Bound states of a tree with six attractive vertices and three leads

The wires are AB, BD, DF of length 1; BC, CE of length 3. Half-infinite leads start at A and C (two of them). A continuous ψ has the energy ∫ψ′² + Σαψ(vertex)², with α = −2 at A, B, C, D, E and F. Count the levels λ = −κ² below the continuum, and bound them.

Bounds on λ and κ are rounded outwards (lower ones down, upper ones up), and for the supersolution κ coth κℓ is rounded down and κ/sinh κℓ up. Percentages and factors come from the printed bounds, and are rounded up.

For given vertex values, named after the vertices, the least energy is approached with ψ linear on the wires and nearly constant on the leads:

−A² + B²/3 − 4C²/3 − 5E²/3 − F² − 2AB − 2BC/3 − 2BD − 2CE/3 − 2DF
= −(A + B)² − (5/3)(E + C/5)² − (19/15)(C + 5B/19)² + (27/19)(B − 19D/27)² − (19/27)(D + 27F/19)² + (8/19)F².

With four negative squares, there are exactly four negative levels.

Cutting every wire at its midpoint lowers all levels, and forcing ψ = 0 at a vertex's neighbours raises the lowest. Either way, each attractive vertex is left at the centre of a star, whose κ solves one equation.

vertex | cut star | pinned star
A | κ[1 + tanh(κ/2)] = 2, κ ≤ 1.279 | κ[1 + coth(κ)] = 2, κ ≥ 0.796
B | κ[2 tanh(κ/2) + tanh(3κ/2)] = 2, κ ≤ 1.059 | unbound: Σ1/ℓ = 7/3 ≥ 2
C | κ[2 + 2 tanh(3κ/2)] = 2, κ ≤ 0.587 | κ[2 + 2 coth(3κ)] = 2, κ ≥ 0.47
D | κ[2 tanh(κ/2)] = 2, κ ≤ 1.544 | unbound: Σ1/ℓ = 2 ≥ 2
E | κ[tanh(3κ/2)] = 2, κ ≤ 2.01 | κ[coth(3κ)] = 2, κ ≥ 1.99
F | κ[tanh(κ/2)] = 2, κ ≤ 2.4 | κ[coth(κ)] = 2, κ ≥ 1.91

So −5.76 ≤ λ₁ ≤ −3.96.

For given vertex values, the least energy plus κ²∫ψ² is a quadratic form. Its matrix Q has the diagonal α + κ×(leads) + Σκ coth κℓ and the off-diagonals −κ/sinh κℓ. At κ = 2.07, (κ coth κℓ, κ/sinh κℓ) is (2.136, 0.531) for ℓ = 1; (2.070, 0.009) for ℓ = 3. Rounded down and applied to (1, 1, 1, 5, 1, 20), Q gives

A: 2.206×1 − 0.531×1 = 1.675
B: 4.342×1 − 0.531×(1 + 5) − 0.009×1 = 1.147
C: 6.280×1 − 0.009×(1 + 1) = 6.262
D: 2.272×5 − 0.531×(1 + 20) = 0.209
E: 0.070×1 − 0.009×1 = 0.061
F: 0.136×20 − 0.531×5 = 0.065

Such a positive vector with no negative row (a supersolution) makes Q positive semidefinite, so λ₁ ≥ −4.2849. In general Q has one negative pivot for each level below −κ². Take the pivots from A to F.

At κ = 2.062 they are 2.19, 4.19, 6.25, 2.19, 0.062, 0.00011, and at 2.061 the negative one is F's −0.0010, so −4.2519 ≤ λ₁ ≤ −4.2477.
At κ = 2 they are 2.07, 4.00, 6.00, 2.07, 8.2×10⁻⁶, −0.072, and at 1.999 the negative ones are E's −0.00099 and F's −0.073, so −4.0000 ≤ λ₂ ≤ −3.9960.
At κ = 1.095 they are 0.466, 0.380, 2.37, −1.06, −0.905, 0.010, and at 1.094 the negative ones are D's −1.1, E's −0.91 and F's −0.015, so −1.1991 ≤ λ₃ ≤ −1.1968.
At κ = 0.468 they are −0.460, 2.69, −0.030, 0.054, −8.90, 0.079, and at 0.467 the negative ones are A's −0.46, C's −0.034, E's −15 and F's −0.21, so −0.21903 ≤ λ₄ ≤ −0.21808.

Against those upper bounds, κ² of the deepest cut stars overstates the binding energies by at most 36%, 1.2%, 100% and a factor of 7.6, and the supersolution, with κ set just above the numerical ground state's, overstates the first by at most 0.88%.

With R the inverse of the zero-energy form's matrix, changing one α by −1/Rᵥᵥ makes that form singular, and a level passes through zero.

vertex | α | Rᵥᵥ | the count becomes
A | −2 | 11/8 | 5 for α < −30/11 ≈ −2.73
B | −2 | 19/8 | 5 for α < −46/19 ≈ −2.42
C | −2 | −5/8 | 3 for α ≥ −2/5
D | −2 | 27/8 | 5 for α < −62/27 ≈ −2.30
E | −2 | −5/8 | 3 for α ≥ −2/5
F | −2 | 19/8 | 5 for α < −46/19 ≈ −2.42